BeC⁸⁺ at a bond length of 0.8: a lower bound from the local energy of a Jastrow function, built term by term from a shortlist

Two electrons move around these fixed nuclei, with positions (x, y, z) in bohr:
  1: charge 6 at (0, 0, −0.183)
  2: charge 4 at (0, 0, 0.617)
E is the ground-state energy. In atomic units, without the constant repulsion between the nuclei, H = −∇²/2 + V, where ∇ acts on the coordinates of both electrons, u is the distance between them, and V is 1/u plus the sum over electrons and nuclei of −(charge)/(distance). Write Δ for ∇².
A variational calculation with many Gaussians gives −42.724, a little above E (computed). The task is to prove a lower bound without a basis set.

Terms that are alike share a coefficient, and are written as sums:
  Σ is over all the nuclei
  Σ_A is over nucleus 1
  Σ_B is over nucleus 2
  Σ_K is over the pair (1, 2), 0.80 apart
Inside a sum, a is an electron's distance from the first nucleus and b from the second. So |∇a| = 1 and Δa = 2/a, and c = ∇a·∇b is the cosine of the angle between the directions to the two nuclei. Also r² = x² + y² + z². A term for one electron stands for its sum over both.
Terms for both electrons depend on u and, inside a sum, on the electrons' distances a₁ and a₂ from the nucleus, on Hylleraas's coordinates s = a₁ + a₂ and t = a₁ − a₂, and on the scalar product h of their positions measured from it. In those terms p = a₁a₂, and c is instead h/p, the cosine of the angle between the electrons. Then
  |∇s|² = 2, |∇t|² = 2, |∇u|² = 2, |∇h|² = (s² + t²)/2, ∇s·∇t = 0, ∇s·∇u = s(1 − c)/u, ∇s·∇h = sc, ∇t·∇u = t(1 + c)/u, ∇t·∇h = −tc, ∇u·∇h = −u, Δs = 2s/p, Δt = −2t/p, Δu = 4/u, Δh = 0.
They may also use g = Σ(1/(0.03 + a²)), with a subscript for the electron.

The local energy of φ = exp(−S) is
  W = Hφ/φ = V + ΔS/2 − |∇S|²/2.
For any state ψ, integration by parts gives ⟨ψ|H − W|ψ⟩ = ∫|∇ψ − ψ∇φ/φ|²/2 ≥ 0, so E ≥ inf W (Barta's inequality). Here S must be finite inside the region. It may have cusps, but no kink across a surface, which would add a delta function to W. W is concave in the coefficients of S, so optimizing them is a convex problem with one constraint for each configuration, and only a few constraints are active. Adding a multiple of f to S changes W at the rate Δf/2 − ∇S·∇f. It can raise the best bound by at most its coefficient times the sum of these rates, weighted by the active constraints' Lagrange multipliers. Limits are for ε → 0⁺. Where W diverges, the constraint is that its leading coefficient is not negative, and the rates are those of that coefficient. The rates use the printed coefficients. Multipliers and optimized values are only computed. The multipliers add up to 1, apart from those where W diverges, and negligible ones are left out. “Proved” means that W ≥ the bound was verified for all configurations by interval arithmetic on boxes, with 1/r as a coordinate far away, and with each pole bounded through its coefficient. In six dimensions that is costly, so only the last S is proved. To keep it affordable, the optimization holds the coefficient of each pole at a nucleus above 0.072, and that of 1/u above 0.15. The proved bound is rounded down, and the gaps and the final percentage come from the printed energies.

Start with S = α Σ_A(a) + β Σ_B(a), a product of orbitals on all the nuclei. W's poles at the nuclei must not be negative, so α ≥ 6 and β ≥ 4. But far away all the ∇a are parallel, so |∇S|² tends to at least 200, and the best bound is only −100. S needs each cusp only near its own nucleus.

The first new term comes from a scan of logarithms and reciprocals of sums over the nuclei, with constants sized from the charges and the variational calculation. Every candidate in turn is added, with all the coefficients roughly optimized, and one is picked by how much of the gap to the computed E it closes, with a penalty for its length. The other candidates shown are sampled afterwards, favouring those that gain, but leaving out any that beat it or nearly tie.

Round 1. About 70 candidates are tried for a term γf, including these:
  f = 1/Σ(1/(1 + a)), for which, with m for the sum, ∇m = Σ((−1/(1 + a)²)∇a), Δm = Σ(2/(1 + a)³ − 2/(a(1 + a)²)) and Δf = 2|∇m|²/m³ − Δm/m².
  f = ln(Σ(exp(−12a))), for which, with m for the sum, ∇m = Σ((−12 exp(−12a))∇a), Δm = Σ((144 − 24/a) exp(−12a)) and Δf = Δm/m − |∇m|²/m².
  f = ln(0.7 Σ_A(exp(−8a)) + Σ_B(exp(−8a))).
  f = ln(Σ(exp(−3a))), for which, with m for the sum, ∇m = Σ((−3 exp(−3a))∇a), Δm = Σ((9 − 6/a) exp(−3a)) and Δf = Δm/m − |∇m|²/m².
  f = ln(2 Σ_A(exp(−3a)) + Σ_B(exp(−3a))).
With all the coefficients optimized again:
  f | best γ | bound
  1/Σ(1/(1 + a)) | 17 | −48.5
  ln(Σ(exp(−12a))) | −0.25 | −55.1
  ln(0.7 Σ_A(exp(−8a)) + Σ_B(exp(−8a))) | −0.44 | −49.9
  ln(Σ(exp(−3a))) | −1.6 | −46.1
  ln(2 Σ_A(exp(−3a)) + Σ_B(exp(−3a))) | −1.6 | −45.5
Keep ln(2 Σ_A(exp(−3a)) + Σ_B(exp(−3a))), so that S = α Σ_A(a) + β Σ_B(a) + γ ln(2 Σ_A(exp(−3a)) + Σ_B(exp(−3a))).
Refined further, the optimum has γ ≈ −1.65, β ≈ −0.0541 and α ≈ 1.34, and before rounding gives inf W ≈ −45.49 (computed), which leaves a gap of 2.8 to the computed E.
At the optimum, the active constraints are:
  (1) electron 1 at (−0.31, 0, −0.1), 0.32 from nucleus 1; electron 2 at (0.31, 0, −0.1), 0.32 from nucleus 1; u ≈ 0.62: multiplier 0.95
  (2) electron 1 at (0.12, 0, −0.1), 0.15 from nucleus 1; electron 2 at (0, 0, 0.84), 0.22 from nucleus 2; u ≈ 0.95: multiplier 0.05
  (3) electron 1 at (ε, 0, −0.183), on nucleus 1; electron 2 at (0.01, 0, 1.12), 0.50 from nucleus 2; u ≈ 1.3: εW → α − 2.87γ − 6 (to three digits), multiplier 5.3

Later terms often gain nothing until others are there, so a larger search, which is not shown, first makes a shortlist. From about 220 simple terms, sized in the same way, it adds many to S, picking each to reduce the mean square of W's shortfall below a goal near the computed E. It then drops the least useful of them until eight are left, and repeats the adding and dropping twice more.
The later rounds go back to the S of round 1, and only decide in what order to add these terms, and when to stop. Each optimizes roughly with every unused one, then fully with the three that look best, and keeps the best of those. Their pairs are tried too, and the best pair is kept instead if it does clearly better and none of the three gains much alone. Only then are the pairs shown, without near-ties. A few other terms are drawn at random for comparison. They are never kept, and are left out if they nearly tie with the best of the three, or beat it.

Round 2. The shortlist has eight candidates for a term δf, and these look best:
  f = Σ_A(u²/(1 + s + u)²), Δf = Σ_A(12/(1 + s + u)² − 8s(1 − c)/(1 + s + u)³ − 24u/(1 + s + u)³ − 4su²/(p(1 + s + u)³) + 12su(1 − c)/(1 + s + u)⁴ + 24u²/(1 + s + u)⁴).
  f = Σ_A(ln(0.5 + a)), Δf = Σ_A(2/(a(0.5 + a)) − 1/(0.5 + a)²).
  f = Σ_A(√(0.1 + a²)), Δf = Σ_A(3/√(0.1 + a²) − a²/((0.1 + a²)√(0.1 + a²))).
Others, for comparison:
  f = Σ_A(h/(0.5 + s)²), Δf = Σ_A(−4hs/(p(0.5 + s)³) − 4sc/(0.5 + s)³ + 12h/(0.5 + s)⁴).
  f = Σ(t²/(0.5 + u)²), Δf = Σ(4/(0.5 + u)² − 4t²/(p(0.5 + u)²) − 8t²(2 + c)/(u(0.5 + u)³) + 12t²/(0.5 + u)⁴).
  f = Σ(h/(0.2 + s)), Δf = Σ(−2hs/(p(0.2 + s)²) − 2sc/(0.2 + s)² + 4h/(0.2 + s)³).
With all the coefficients optimized again:
  f | rates at (1), (2), (3) | weighted sum | best δ | bound
  Σ_A(u²/(1 + s + u)²) | −1.2, 0.048, −0.072 | −1.5 | −0.40 | −45.06
  Σ_A(ln(0.5 + a)) | −8.0, −3.2, 2.0 | 2.8 | 0.23 | −45.12
  Σ_A(√(0.1 + a²)) | −2.7, −3.3, 0 | −2.7 | −0.25 | −45.11
  Σ_A(h/(0.5 + s)²) | 2.4, −1.4, 0 | 2.2 | 0.14 | −45.22
  Σ(t²/(0.5 + u)²) | 3.2, −0.011, −0.80 | −1.2 | no gain (meaning under about 1% of what is left to gain)
  Σ(h/(0.2 + s)) | 6.5, 1.3, 0 | 6.2 | 0.055 | −45.17
Keep Σ_A(u²/(1 + s + u)²), so that S = α Σ_A(a) + β Σ_B(a) + γ ln(2 Σ_A(exp(−3a)) + Σ_B(exp(−3a))) + δ Σ_A(u²/(1 + s + u)²).
Refined further, the optimum has δ ≈ −0.401, γ ≈ −1.75, β ≈ −0.0417 and α ≈ 1.05, and before rounding gives inf W ≈ −45.07 (computed), which leaves a gap of 2.3.
At the optimum, the active constraints are:
  (1) electron 1 at (0.11, 0, −0.11), 0.13 from nucleus 1; electron 2 at (0.78, 0, −0.09), 0.79 from nucleus 1; u ≈ 0.67: multiplier 0.52
  (2) electron 1 at (−0.33, 0, −0.1), 0.34 from nucleus 1; electron 2 at (0.33, 0, −0.1), 0.34 from nucleus 1; u ≈ 0.66: multiplier 0.3
  (3) electron 1 at (0.08, 0, −0.07), 0.14 from nucleus 1; electron 2 at (0.03, 0, 1.07), 0.45 from nucleus 2; u ≈ 1.1: multiplier 0.18
  (4) electron 1 at (ε, 0, −0.183), on nucleus 1; electron 2 at (1/ε, 0, −0.1/ε), far away: εW → α − 2.87γ − 6 (to three digits), multiplier 4

Round 3. The shortlist has seven candidates for a term ηf, and these look best:
  f = Σ_A(√(0.1 + a²)).
  f = Σ_A(ln(0.5 + a)).
  f = Σ_A(t²/(0.5 + u)²), Δf = Σ_A(4/(0.5 + u)² − 4t²/(p(0.5 + u)²) − 8t²(2 + c)/(u(0.5 + u)³) + 12t²/(0.5 + u)⁴).
Others, for comparison:
  f = Σ_B(ln(0.5 + a)), Δf = Σ_B(2/(a(0.5 + a)) − 1/(0.5 + a)²).
  f = Σ_A(t²u/(0.2 + s)²), Δf = Σ_A(4t²(2 + c)/(u(0.2 + s)²) + 4u/(0.2 + s)² − 4t²u/(p(0.2 + s)²) + 4st²(c − 1)/(u(0.2 + s)³) − 4st²u/(p(0.2 + s)³) + 12t²u/(0.2 + s)⁴).
With all the coefficients optimized again:
  f | rates at (1), (2), (3), (4) | weighted sum | best η | bound
  Σ_A(√(0.1 + a²)) | −2.3, −3.1, −3.4, 0 | −2.7 | −0.31 | −44.63
  Σ_A(ln(0.5 + a)) | −2.4, −8.1, −1.9, 2.0 | 4.0 | 0.28 | −44.58
  Σ_A(t²/(0.5 + u)²) | −7.4, 1.5, −5.8, 0 | −4.4 | −0.10 | −44.85
  Σ_B(ln(0.5 + a)) | 0.078, −1.1, −0.55, 0 | −0.39 | −0.14 | −45.02
  Σ_A(t²u/(0.2 + s)²) | 1.5, 1.7, −0.82, −4.0 | −15 | no gain
Keep Σ_A(ln(0.5 + a)), so that S = α Σ_A(a) + β Σ_B(a) + γ ln(2 Σ_A(exp(−3a)) + Σ_B(exp(−3a))) + δ Σ_A(u²/(1 + s + u)²) + η Σ_A(ln(0.5 + a)).
Refined further, the optimum has η ≈ 0.282, δ ≈ −0.467, γ ≈ −1.6, β ≈ 0.0361 and α ≈ 0.943, and before rounding gives inf W ≈ −44.58 (computed), which leaves a gap of 1.9.
At the optimum, the active constraints are:
  (1) electron 1 at (0.087, 0, −0.181), 0.087 from nucleus 1; electron 2 at (0.497, 0, −0.077), 0.51 from nucleus 1; u ≈ 0.42: multiplier 0.53
  (2) electron 1 at (−0.21, 0, −0.14), 0.21 from nucleus 1; electron 2 at (0.21, 0, −0.14), 0.21 from nucleus 1; u ≈ 0.42: multiplier 0.41
  (3) electron 1 at (0.08, 0, −0.11), 0.11 from nucleus 1; electron 2 at (0, 0, 0.77), 0.15 from nucleus 2; u ≈ 0.88: multiplier 0.06

Round 4. The shortlist has six candidates for a term ζf, and these look best:
  f = ln(30 Σ_A(exp(−6a)) + Σ_B(exp(−6a))).
  f = Σ_A(ln(1 + s + u)), Δf = Σ_A(4/(u(1 + s + u)) + 2s/(p(1 + s + u)) − 4/(1 + s + u)² − 2s(1 − c)/(u(1 + s + u)²)).
  f = Σ_A(t²/(0.5 + u)²).
Others, for comparison:
  f = Σ_B(t²/((0.3 + s)(0.3 + u))).
  f = Σ_B(1/(0.01 + a²)), Δf = Σ_B(8a²/(0.01 + a²)³ − 6/(0.01 + a²)²).
  f = (g₁ − g₂)²/(0.3 + u).
With all the coefficients optimized again:
  f | rates at (1), (2), (3) | weighted sum | best ζ | bound
  ln(30 Σ_A(exp(−6a)) + Σ_B(exp(−6a))) | −11, 13, −18 | −1.6 | −0.29 | −44.23
  Σ_A(ln(1 + s + u)) | 2.9, −5.9, −0.87 | −0.93 | −0.43 | −44.37
  Σ_A(t²/(0.5 + u)²) | −12, 2.4, −7.0 | −5.8 | −0.069 | −44.34
  Σ_B(t²/((0.3 + s)(0.3 + u))) | 1.2, 1.5, 4.7 | 1.5 | 0.081 | −44.54
  Σ_B(1/(0.01 + a²)) | 16, 11, 1400 | 97 | no gain
  (g₁ − g₂)²/(0.3 + u) | −50000, 15000, 15000 | −19000 | −0.0000041 | −44.54
Keep ln(30 Σ_A(exp(−6a)) + Σ_B(exp(−6a))), so that S = α Σ_A(a) + β Σ_B(a) + γ ln(2 Σ_A(exp(−3a)) + Σ_B(exp(−3a))) + δ Σ_A(u²/(1 + s + u)²) + η Σ_A(ln(0.5 + a)) + ζ ln(30 Σ_A(exp(−6a)) + Σ_B(exp(−6a))).
Refined further, the optimum has ζ ≈ −0.29, η ≈ 0.318, δ ≈ −0.424, γ ≈ −1.02, β ≈ 0.0822 and α ≈ 0.791, and before rounding gives inf W ≈ −44.23 (computed), which leaves a gap of 1.5.
At the optimum, the active constraints are:
  (1) electron 1 at (0.086, 0.001, −0.211), 0.090 from nucleus 1; electron 2 at (0.444, 0, 0.043), 0.50 from nucleus 1; u ≈ 0.44: multiplier 0.58
  (2) electron 1 at (−0.23, 0, −0.11), 0.24 from nucleus 1; electron 2 at (0.23, 0, −0.1), 0.24 from nucleus 1; u ≈ 0.46: multiplier 0.32
  (3) electron 1 at (0.11, 0, −0.14), 0.12 from nucleus 1; electron 2 at (0.28, 0, 0.57), 0.28 from nucleus 2; u ≈ 0.73: multiplier 0.1
  (4) electron 1 at (ε, 0, 0.617), on nucleus 2; electron 2 at (0.19, 0, −0.13), 0.20 from nucleus 1; u ≈ 0.77: εW → β − 2.54γ − 4.81ζ − 4 (to three digits), multiplier 0.052

Round 5. The shortlist has five candidates for a term κf, and these look best:
  f = Σ_A(ln(1 + s + u)).
  f = 1/Σ(a), for which, with m for the sum, ∇m = Σ((1)∇a), Δm = Σ(2/a) and Δf = 2|∇m|²/m³ − Δm/m².
  f = Σ_A(t²/(0.5 + u)²).
Others, for comparison:
  f = Σ_A(t²/((0.5 + s)(0.5 + u))).
  f = Σ_B(ln(0.5 + s + u)), Δf = Σ_B(4/(u(0.5 + s + u)) + 2s/(p(0.5 + s + u)) − 4/(0.5 + s + u)² − 2s(1 − c)/(u(0.5 + s + u)²)).
  f = ln(0.1 Σ_A(exp(−6a)) + Σ_B(exp(−6a))).
With all the coefficients optimized again:
  f | rates at (1), (2), (3), (4) | weighted sum | best κ | bound
  Σ_A(ln(1 + s + u)) | 1.6, −6.0, 0.86, 0 | −0.91 | −0.43 | −43.99
  1/Σ(a) | 3.2, 4.9, −0.42, −1.6 | 3.3 | 0.070 | −44.08
  Σ_A(t²/(0.5 + u)²) | −8.4, 2.2, −5.5, 0 | −4.7 | −0.080 | −44.02
  Σ_A(t²/((0.5 + s)(0.5 + u))) | −6.0, 2.1, −3.6, 0 | −3.2 | −0.094 | −44.07
  Σ_B(ln(0.5 + s + u)) | 0.044, −2.2, 1.7, 0.49 | −0.48 | −0.21 | −44.17
  ln(0.1 Σ_A(exp(−6a)) + Σ_B(exp(−6a))) | −10.6, 24.5, −8.75, −6.00 | 0.51 | no gain
Keep Σ_A(ln(1 + s + u)), so that S = α Σ_A(a) + β Σ_B(a) + γ ln(2 Σ_A(exp(−3a)) + Σ_B(exp(−3a))) + δ Σ_A(u²/(1 + s + u)²) + η Σ_A(ln(0.5 + a)) + ζ ln(30 Σ_A(exp(−6a)) + Σ_B(exp(−6a))) + κ Σ_A(ln(1 + s + u)).
Refined further, the optimum has κ ≈ −0.425, ζ ≈ −0.28, η ≈ 0.567, δ ≈ 0.568, γ ≈ −1.03, β ≈ 0.106 and α ≈ 0.725, and before rounding gives inf W ≈ −43.99 (computed), which leaves a gap of 1.3.
At the optimum, the active constraints are:
  (1) electron 1 at (0.11, 0, −0.19), 0.11 from nucleus 1; electron 2 at (0.4, 0, −0.01), 0.44 from nucleus 1; u ≈ 0.34: multiplier 0.45
  (2) electron 1 at (−0.19, 0, −0.21), 0.19 from nucleus 1; electron 2 at (0.28, 0, −0.07), 0.30 from nucleus 1; u ≈ 0.49: multiplier 0.42
  (3) electron 1 at (0.14, 0, −0.15), 0.14 from nucleus 1; electron 2 at (0.25, 0, 0.55), 0.26 from nucleus 2; u ≈ 0.71: multiplier 0.13
  (4) electron 1 at (ε, 0, 0.617), on nucleus 2; electron 2 at (0.19, 0, −0.13), 0.20 from nucleus 1; u ≈ 0.77: εW → β − 2.54γ − 4.81ζ − 4 (to three digits), multiplier 0.069
  (5) electron 1 at (ε², 0, −0.183), on nucleus 1; electron 2 at (0.8ε, 0, −0.183 − 0.6ε), on nucleus 1; u → 0: ε²W → α − 2.87γ + 2η − 6ζ + κ − 6 (to three digits), multiplier 1.3

Round 6. The shortlist has four candidates for a term νf, and those that look best include these:
  f = Σ_A(t²/(0.5 + u)²).
  f = 1/Σ(a).
Others, for comparison:
  f = ln(Σ(1/(0.02 + a²))), for which, with m for the sum, ∇m = Σ((−2a/(0.02 + a²)²)∇a), Δm = Σ(8a²/(0.02 + a²)³ − 6/(0.02 + a²)²) and Δf = Δm/m − |∇m|²/m².
  f = Σ_A(√(0.01 + a²)), Δf = Σ_A(3/√(0.01 + a²) − a²/((0.01 + a²)√(0.01 + a²))).
  f = Σ_A(a²/(0.05 + a)), Δf = Σ_A(6/(0.05 + a) − 6a/(0.05 + a)² + 2a²/(0.05 + a)³).
  f = Σ_A(u²/(1 + s)), Δf = Σ_A(12/(1 + s) − 4s(1 − c)/(1 + s)² − 2su²/(p(1 + s)²) + 4u²/(1 + s)³).
One more from the shortlist is left out, because its weighted sum of rates is unreliable.
With all the coefficients optimized again:
  f | rates at (1), (2), (3), (4), (5) | weighted sum | best ν | bound
  Σ_A(t²/(0.5 + u)²) | −7.3, 2.0, −2.9, 0, 0 | −2.8 | −0.088 | −43.87
  1/Σ(a) | 3.5, 7.1, 2.6, −1.6, −1.6 | 2.7 | 0.077 | −43.84
  ln(Σ(1/(0.02 + a²))) | −11, 28, 0.23, 0, 0 | 6.8 | 0.0041 | −43.97
  Σ_A(√(0.01 + a²)) | 0.79, −2.0, 0.052, 0, 0 | −0.48 | −0.062 | −43.97
  Σ_A(a²/(0.05 + a)) | 0.28, −2.5, −0.44, 0, 0 | −0.98 | −0.098 | −43.93
  Σ_A(u²/(1 + s)) | 3.8, −3.9, 2.8, 0, 0 | 0.44 | 0.053 | −43.97
Keep 1/Σ(a), so that S = α Σ_A(a) + β Σ_B(a) + γ ln(2 Σ_A(exp(−3a)) + Σ_B(exp(−3a))) + δ Σ_A(u²/(1 + s + u)²) + η Σ_A(ln(0.5 + a)) + ζ ln(30 Σ_A(exp(−6a)) + Σ_B(exp(−6a))) + κ Σ_A(ln(1 + s + u)) + ν/Σ(a).
Refined further, the optimum has ν ≈ 0.0777, κ ≈ −0.425, ζ ≈ −0.274, η ≈ 0.64, δ ≈ 0.563, γ ≈ −1.06, β ≈ 0.194 and α ≈ 0.666, and before rounding gives inf W ≈ −43.84 (computed), which leaves a gap of 1.1.
At the optimum, the active constraints are:
  (1) electron 1 at (0.113, 0, −0.17), 0.11 from nucleus 1; electron 2 at (0.461, 0, −0.068), 0.48 from nucleus 1; u ≈ 0.36: multiplier 0.44
  (2) electron 1 at (−0.19, 0, −0.28), 0.21 from nucleus 1; electron 2 at (0.27, 0, −0.09), 0.29 from nucleus 1; u ≈ 0.50: multiplier 0.42
  (3) electron 1 at (0, 0, 0.02), 0.20 from nucleus 1; electron 2 at (0, 0, −0.41), 0.23 from nucleus 1; u ≈ 0.43: multiplier 0.07
  (4) electron 1 at (0, 0, −0.06), 0.12 from nucleus 1; electron 2 at (0, 0, 0.48), 0.14 from nucleus 2; u ≈ 0.54: multiplier 0.07
  (5) electron 1 at (ε, 0, 0.617), on nucleus 2; electron 2 at (0.16, 0, −0.07), 0.20 from nucleus 1; u ≈ 0.71: εW → β − 2.54γ − 4.81ζ − 1.56ν − 4 (to three digits), multiplier 0.082
  (6) electron 1 at (ε², 0, −0.183), on nucleus 1; electron 2 at (0.8ε, 0, −0.183 − 0.6ε), on nucleus 1; u → 0: ε²W → α − 2.87γ + 2η − 6ζ + κ − 1.56ν − 6 (to three digits), multiplier 1.5

Round 7. The shortlist has three candidates for a term τf, including these:
  f = Σ_A(t²/(0.5 + u)²).
  f = Σ_A(√(0.1 + a²)).
Others, for comparison:
  f = ln(5 Σ_A(exp(−5a)) + Σ_B(exp(−5a))).
  f = ln(Σ(1/(0.1 + a)²)), for which, with m for the sum, ∇m = Σ((−2/(0.1 + a)³)∇a), Δm = Σ(6/(0.1 + a)⁴ − 4/(a(0.1 + a)³)) and Δf = Δm/m − |∇m|²/m².
One more from the shortlist is left out, because its weighted sum of rates is unreliable.
With all the coefficients optimized again:
  f | rates at (1), (2), (3), (4), (5), (6) | weighted sum | best τ | bound
  Σ_A(t²/(0.5 + u)²) | −8.7, 2.0, 2.2, −6.1, 0, 0 | −3.3 | −0.078 | −43.67
  Σ_A(√(0.1 + a²)) | −0.316, −0.550, 0.788, 4.03, 0, 0 | −0.033 | no gain
  ln(5 Σ_A(exp(−5a)) + Σ_B(exp(−5a))) | 4.0, 17, 9.1, −30, −4.6, −5.0 | −0.44 | −0.081 | −43.82
  ln(Σ(1/(0.1 + a)²)) | 12, 35, 32, −31, −20, −20 | −12 | −0.0059 | −43.80
Keep Σ_A(t²/(0.5 + u)²), so that S = α Σ_A(a) + β Σ_B(a) + γ ln(2 Σ_A(exp(−3a)) + Σ_B(exp(−3a))) + δ Σ_A(u²/(1 + s + u)²) + η Σ_A(ln(0.5 + a)) + ζ ln(30 Σ_A(exp(−6a)) + Σ_B(exp(−6a))) + κ Σ_A(ln(1 + s + u)) + ν/Σ(a) + τ Σ_A(t²/(0.5 + u)²).
Refined further, the optimum has τ ≈ −0.0784, ν ≈ 0.0751, κ ≈ −0.425, ζ ≈ −0.263, η ≈ 0.613, δ ≈ 0.29, γ ≈ −1.08, β ≈ 0.176 and α ≈ 0.705, and before rounding gives inf W ≈ −43.67 (computed), which leaves a gap of 0.95.
At the optimum, the active constraints with the largest multipliers, apart from those where W diverges, are:
  (1) electron 1 at (0.12, 0, −0.28), 0.15 from nucleus 1; electron 2 at (0.38, 0, −0.03), 0.41 from nucleus 1; u ≈ 0.36: multiplier 0.54
  (2) electron 1 at (0.24, 0, −0.11), 0.25 from nucleus 1; electron 2 at (−0.24, 0, −0.11), 0.25 from nucleus 1; u ≈ 0.48: multiplier 0.18
  (3) electron 1 at (0.01, 0, 0.02), 0.20 from nucleus 1; electron 2 at (0.13, 0, −0.35), 0.21 from nucleus 1; u ≈ 0.39: multiplier 0.15
  (4) electron 1 at (0.02, 0, −0.04), 0.14 from nucleus 1; electron 2 at (0.36, 0, −0.05), 0.38 from nucleus 1; u ≈ 0.34: multiplier 0.08

Round 8. The shortlist has two candidates for a term ξf:
  f = Σ_A(√(0.1 + a²)).
  f = Σ_A(ln(0.5 + s + u)), Δf = Σ_A(4/(u(0.5 + s + u)) + 2s/(p(0.5 + s + u)) − 4/(0.5 + s + u)² − 2s(1 − c)/(u(0.5 + s + u)²)).
Others, for comparison:
  f = Σ_K(ab/(0.5 + a + b)), Δf = Σ_K(2a/(b(0.5 + a + b)) + 2b/(a(0.5 + a + b)) + 2c/(0.5 + a + b) − 2a(2 + c)/(0.5 + a + b)² − 2b(2 + c)/(0.5 + a + b)² + 4ab(1 + c)/(0.5 + a + b)³).
  f = u/(0.5 + u), Δf = 4/(u(0.5 + u)) − 8/(0.5 + u)² + 4u/(0.5 + u)³.
With all the coefficients optimized again:
  f | best ξ | bound
  Σ_A(√(0.1 + a²)) | no gain
  Σ_A(ln(0.5 + s + u)) | 0.44 | −43.34
  Σ_K(ab/(0.5 + a + b)) | 0.32 | −43.64
  u/(0.5 + u) | −0.21 | −43.44
Keep Σ_A(ln(0.5 + s + u)), so that S = α Σ_A(a) + β Σ_B(a) + γ ln(2 Σ_A(exp(−3a)) + Σ_B(exp(−3a))) + δ Σ_A(u²/(1 + s + u)²) + η Σ_A(ln(0.5 + a)) + ζ ln(30 Σ_A(exp(−6a)) + Σ_B(exp(−6a))) + κ Σ_A(ln(1 + s + u)) + ν/Σ(a) + τ Σ_A(t²/(0.5 + u)²) + ξ Σ_A(ln(0.5 + s + u)).
Refined further, the optimum has ξ ≈ 0.447, τ ≈ −0.121, ν ≈ 0.0486, κ ≈ −1.26, ζ ≈ −0.238, η ≈ 0.341, δ ≈ 0.923, γ ≈ −1.15, β ≈ 0.139 and α ≈ 1.1, and before rounding gives inf W ≈ −43.34 (computed), which leaves a gap of 0.62.
At the optimum, the active constraints are:
  (1) electron 1 at (0.193, 0, −0.205), 0.19 from nucleus 1; electron 2 at (0.434, 0, 0.72), 0.45 from nucleus 2; u ≈ 0.96: multiplier 0.41
  (2) electron 1 at (0, 0, −0.307), 0.12 from nucleus 1; electron 2 at (0, 0, −0.022), 0.16 from nucleus 1; u ≈ 0.29: multiplier 0.3
  (3) electron 1 at (0.09, 0, −0.16), 0.093 from nucleus 1; electron 2 at (0.2, 0, −0.02), 0.26 from nucleus 1; u ≈ 0.18: multiplier 0.17
  (4) electron 1 at (−0.17, 0, −0.12), 0.18 from nucleus 1; electron 2 at (0.18, 0, −0.12), 0.19 from nucleus 1; u ≈ 0.35: multiplier 0.09
  (5) electron 1 at (0.2, 0, −0.18), 0.20 from nucleus 1; electron 2 at (0.02, 0, 0.98), 0.36 from nucleus 2; u ≈ 1.2: multiplier 0.03
  (6) electron 1 at (ε, 0, −0.183), on nucleus 1; electron 2 at (0.013 + ε, 0, −0.178), 0.014 from nucleus 1; u ≈ 0.014: εW → α − 2.87γ − 0.000357δ + 2η − 6ζ + 0.973κ − 1.56ν − 0.105τ + 1.89ξ − 6 (to three digits), multiplier 0.46

Round 9. The shortlist has one candidate for a term θf:
  f = Σ_A(√(0.1 + a²)).
Others, for comparison:
  f = Σ_B(ln(0.01 + a²)), Δf = Σ_B(6/(0.01 + a²) − 4a²/(0.01 + a²)²).
  f = Σ_A(t²u/(1 + s)³), Δf = Σ_A(4t²(2 + c)/(u(1 + s)³) + 4u/(1 + s)³ − 4t²u/(p(1 + s)³) + 6st²(c − 1)/(u(1 + s)⁴) − 6st²u/(p(1 + s)⁴) + 24t²u/(1 + s)⁵).
With all the coefficients optimized again:
  f | rates at (1), (2), (3), (4), (5), (6) | weighted sum | best θ | bound
  Σ_A(√(0.1 + a²)) | −3.0, 3.7, 2.7, 1.9, −4.4, 0 | 0.38 | 0.71 | −43.19
  Σ_B(ln(0.01 + a²)) | −20, 6.1, 9.6, 5.2, −25, 0 | −5.0 | −0.018 | −43.28
  Σ_A(t²u/(1 + s)³) | 0.33, 0.25, 0.36, 0.27, −0.028, −0.00038 | 0.29 | 0.17 | −43.31
Keep Σ_A(√(0.1 + a²)), so that S = α Σ_A(a) + β Σ_B(a) + γ ln(2 Σ_A(exp(−3a)) + Σ_B(exp(−3a))) + δ Σ_A(u²/(1 + s + u)²) + η Σ_A(ln(0.5 + a)) + ζ ln(30 Σ_A(exp(−6a)) + Σ_B(exp(−6a))) + κ Σ_A(ln(1 + s + u)) + ν/Σ(a) + τ Σ_A(t²/(0.5 + u)²) + ξ Σ_A(ln(0.5 + s + u)) + θ Σ_A(√(0.1 + a²)).
Refined further, the optimum has θ ≈ 0.731, ξ ≈ 0.681, τ ≈ −0.139, ν ≈ 0.0672, κ ≈ −1.65, ζ ≈ −0.259, η ≈ 0.902, δ ≈ 1.09, γ ≈ −1.09, β ≈ 0.171 and α ≈ 0.0451, and before rounding gives inf W ≈ −43.19 (computed), which leaves a gap of 0.47.

With the coefficients rounded one at a time, optimizing the rest again, and with room left for the interval arithmetic,
  S = 0.08 Σ_A(a) + 0.176 Σ_B(a) − 1.09 ln(2 Σ_A(exp(−3a)) + Σ_B(exp(−3a))) + 1.1 Σ_A(u²/(1 + s + u)²) + 0.88 Σ_A(ln(0.5 + a)) − 0.26 ln(30 Σ_A(exp(−6a)) + Σ_B(exp(−6a))) − 1.68 Σ_A(ln(1 + s + u)) + 0.07/Σ(a) − 0.13 Σ_A(t²/(0.5 + u)²) + 0.7 Σ_A(ln(0.5 + s + u)) + 0.7 Σ_A(√(0.1 + a²))
is proved to give E ≥ −43.24. Without the electrons' repulsion the energy would be −46.22 (computed), so the bound recovers about 85% of what the repulsion adds.